Magnetization steps of spins 1/2 on a ring of 19

All 19 sites have spin s = 1/2. H = Σ J Sᵢ·Sⱼ over 19 bonds:
J = 1 on the path 1–2–…–19, 1–19
Bound the lowest energy E(S) of each total spin. With M the total Sᶻ, which M are provably the ground state's in H − hM?

Bounds on E(S) are rounded outwards (lower ones down, upper ones up), and the largest ε is rounded up. Gaps, steps and percentages come from the printed numbers.

The polarized state has E(19/2) = 19×0.25 = 4.75. A magnon Σ uᵢS⁻ᵢ lowers this by ε if εuᵢ = Σⱼ J sⱼ(uᵢ − uⱼ). Here Σⱼ J sⱼ is 1 on every site, which leads to ε(ε⁹ − (19/2)ε⁸ + 38ε⁷ − (665/8)ε⁶ + (1729/16)ε⁵ − (2717/32)ε⁴ + (627/16)ε³ − (627/64)ε² + (285/256)ε − 19/512)² = 0. The largest ε is just under 1.9864 (2-fold). Magnons are bosons whose hard cores and SᶻSᶻ repulsion (J > 0) only raise the energy, so E(19/2 − k) ≥ 4.75 − 1.9864k, and ε is the saturation field.

For S = 5/2, split H − 2M into solvable pieces and their symmetry images, whose minima add up to a lower bound. S(A) sums the spins on the sites A, and a ⊗ b → c gives the sizes of two spins and of their sum. M′ is a piece's own M:
  S₁·S₂ − M′ is least at 1/2 ⊗ 1/2 → 0: −0.75 − 1×0 = −0.75 [19 images]
The pieces' fields total 2×1 = 2 on every site. The sum is −19×0.75 = −14.25, so at M = S, E(S) ≥ −14.25 + 2S.

A moment bound minimizes ⟨H⟩ requiring only ⟨O†O⟩ ≥ 0 for spin polynomials O of a given degree (at degree 3, scalars and vectors on connected sites), and that S² acts as S(S+1) in the moments used. From degree 2 it also uses two facts about a sector's lowest state: ⟨[H, Sᵢ·Sⱼ×Sₖ]⟩ = 0, and ⟨[O, [H, O]]⟩ ≥ 0 for O = Σ c Sᵢ·Sⱼ. At S = 5/2 the sizes are 9 (<0.1 s), 369 (1 s) and 446 (1 s) moments. Certified bounds on E(S), with the pieces retuned for each S:
S | multiplets | magnons ≥ | pieces ≥ | degree 1 ≥ | degree 2 ≥ | degree 3 ≥ | trial ≤
17/2 | 18 | 2.763 | 2.750 | −5.614 | 2.759 | 2.763 | 2.764
15/2 | 152 | 0.777 | 0.750 | −7.391 | 0.581 | 0.720 | 0.808
13/2 | 798 | −1.210 | −1.250 | −8.960 | −1.379 | −1.223 | −1.083
11/2 | 2907 | −3.196 | −3.250 | −10.319 | −3.206 | −3.055 | −2.865
9/2 | 7752 | −5.182 | −5.250 | −11.469 | −4.866 | −4.706 | −4.491
7/2 | 15,504 | −7.169 | −7.250 | −12.410 | −6.304 | −6.124 | −5.908
5/2 | 23,256 | −9.155 | −9.250 | −13.141 | −7.396 | −7.252 | −7.059
3/2 | 25,194 | −11.142 | −9.500 | −13.664 | −8.105 | −8.023 | −7.886
1/2 | 16,796 | −13.128 | −9.500 | −13.978 | −8.407 | −8.390 | −8.330

Relative to the spectrum's width, about 4.75 + 8.33 = 13.08, the worst gaps to the trial energies are 37% for magnons (at S = 1/2), 17% for pieces (at S = 5/2), 64% for degree 1 (at S = 17/2), 3.0% for degree 2 (at S = 7/2) and 1.7% for degree 3 (at S = 7/2).

M = S is lowest wherever its trial energy − hS is below the lower bound − hS′ of every other spin S′. That proves these steps below saturation:
  M = 1/2 between h = 0 and −8.023 + 8.33 = 0.307
  M = 3/2 between h = −7.886 + 8.39 = 0.504 and −7.252 + 7.886 = 0.634
The widest of these, at 1/19 of the full M, spans 15% of the saturation field. The table leaves M = 5/2, 7/2, 9/2, 11/2, 13/2, 15/2 and 17/2 undecided.